Ground-state bootstrap of coupled anharmonic modes

On the whole of ℝ², with ħ = 1, H = ½(p_x² + p_y²) + V and
  V = 0.5x² − 0.5y² + 0.25y⁴ + x + 0.5x²y².
Bound the ground energy E₀ on both sides.

Bounds, including derived ones, are rounded outwards (lower ones down, upper ones up). Widths and growth factors come from the printed numbers, and keep two significant digits.

The ground state is invariant under y → −y. The partial derivatives of V are
  V_x = xy² + x + 1
  V_y = x²y + y³ − y
Stationarity, ⟨[H, O]⟩ = 0, gives
  O = xp_x: ⟨p_x²⟩ = ⟨x²y²⟩ + ⟨x²⟩ + ⟨x⟩
  O = yp_y: ⟨p_y²⟩ = ⟨x²y²⟩ + ⟨y⁴⟩ − ⟨y²⟩
  O = p_x: ⟨xy²⟩ + ⟨x⟩ + 1 = 0
So E₀ = ⟨ε⟩, with ε = 1.5x²y² + 0.75y⁴ + x² − y² + 1.5x.

Every state has ⟨O†O⟩ ≥ 0, and the ground state also has ⟨O†[H, O]⟩ ≥ 0, as O cannot lower its energy. For O = ∂_x + W, with a polynomial W, these are ⟨P⟩ ≥ 0 and ⟨N⟩ ≥ 0, where
  P = xV_x + W² − W_x, N = ½V_xx − 2WV_x + 0.5|∇W|², and likewise in the other variables.

From below:
  O = ∂_x + 0.8 + x − 0.3y²: P₁ = x²y² + 0.09y⁴ − 0.6xy² + 2x² − 0.48y² + 2.6x − 0.36
  O = ∂_y + 0.3y − 0.4xy: P₂ = 1.16x²y² + y⁴ − 0.24xy² − 0.91y² + 0.4x − 0.3
  ε − 0.5P₁ − 0.5P₂ = 0.42x²y² + 0.205y⁴ + 0.42xy² − 0.305y² + 0.33
This equals 0.11 + Σ vᵀGv, where the positive pivots of G's Gaussian elimination show that it is a sum of squares:
  v = (y², 1), G = [0.205, −0.2075; −0.2075, 0.22], pivots ≈ 0.21, 0.010
  v = (xy, y), G = [0.42, 0.21; 0.21, 0.11], pivots ≈ 0.42, 0.0050
Hence E₀ ≥ 0.11.

From above:
  O = ∂_x + 1.6x: N₃ = −3.2x²y² − 3.2x² + 0.5y² − 3.2x + 1.78
  O = ∂_y + 2.1y: N₄ = −4.2x²y² − 4.2y⁴ + 0.5x² + 5.7y² + 1.705
  −ε − 0.35N₃ − 0.22N₄ + 0.4V_x = 0.544x²y² + 0.174y⁴ + 0.4xy² + 0.01x² − 0.429y² + 0.02x − 0.5981
This equals −0.99 + Σ vᵀGv:
  v = (y², x, 1), G = [0.174, −0.004, −0.2539; −0.004, 0.01, 0.01; −0.2539, 0.01, 0.3919], pivots ≈ 0.17, 0.0099, 0.020
  v = (xy, y), G = [0.544, 0.204; 0.204, 0.0788], pivots ≈ 0.54, 0.0023
Hence E₀ ≤ 0.99.

Give weight 1 to x and y and weight 2 to each momentum. Both conditions, for all O up to a total weight, and stationarity, for products of two such O, form a semidefinite program in the moments. Its least and greatest ⟨H⟩ bound E₀, and its duals are checked exactly. The width between the bounds is relative to the zero-point energy, E₀ − min V ≈ 0.952.

constraints | free moments | lower | upper | width | seconds
⟨V⟩ with position moments only | 8 | −0.5226 | none | — | 0.05
weight 2, without ⟨O†[H, O]⟩ ≥ 0 | 7 | 0.124 | none | — | 0.07
weight 2 (8 operators) | 9 | 0.124 | 0.957 | 0.88 | 0.09
weight 3 (16 operators) | 19 | 0.4250 | 0.468 | 0.045 | 0.1
weight 4 (30 operators) | 29 | 0.429676 | 0.43061 | 9.8×10⁻⁴ | 0.3
weight 5 (50 operators) | 47 | 0.429705019 | 0.4297067 | 1.8×10⁻⁶ | 1
weight 6 (80 operators) | 64 | 0.429705092 | 0.429705102 | 1.1×10⁻⁸ | 5

Trial states give E₀ ≤ 0.453 (Hartree product) and E₀ ≤ 0.429705093 (44 oscillator states a variable). The bootstrap's upper bound passes the first at weight 4.

With constraints left out at weight 4, each bound's distance from the opposite end of the best interval, [0.429705092, 0.429705093], grows by the factor in brackets:

restriction | lower | upper
momenta appear in no product | 0.418 (×400) | 0.790 (×400)
no O above weight 2 mixes variables | 0.417 (×440) | 0.476 (×51)
⟨O†O⟩ only to weight 3 | 0.4277 (×69) | 0.444 (×16)
no O of weight 4 acts on x | 0.42878 (×32) | 0.446 (×18)
no O of weight 4 acts on y | 0.4276 (×72) | 0.462 (×36)

The same constraints bound other means. The further columns are uncertified.

mean of | certified at weight 4 | a loose optimum at weight 2, without ⟨O†[H, O]⟩ ≥ 0 | Hartree product state
x | [−0.70396, −0.70300] | −0.50 | −0.68
x² | [0.9262, 0.9276] | 0.75 | 0.87
y² | [0.4946, 0.4969] | 1.00 | 0.47
x²y² | [0.36934, 0.37015] | 0.25 | 0.41
x⁴ | [2.1284, 2.1324] | not fixed | 1.86
p_x² | [0.59308, 0.59336] | 0.50 | 0.61

The covariance of x² and y² is in [−0.0916, −0.0879], so they are anticorrelated. The variance of x is at least 0.43, so the dipole sum rule makes its polarizability at least 4 × 0.43² ≥ 0.739. The harmonic approximation min V + ½Σω, with min V ≈ −0.5225 and ω ≈ 0.661, 1.555, gives 0.5855, which is provably too high.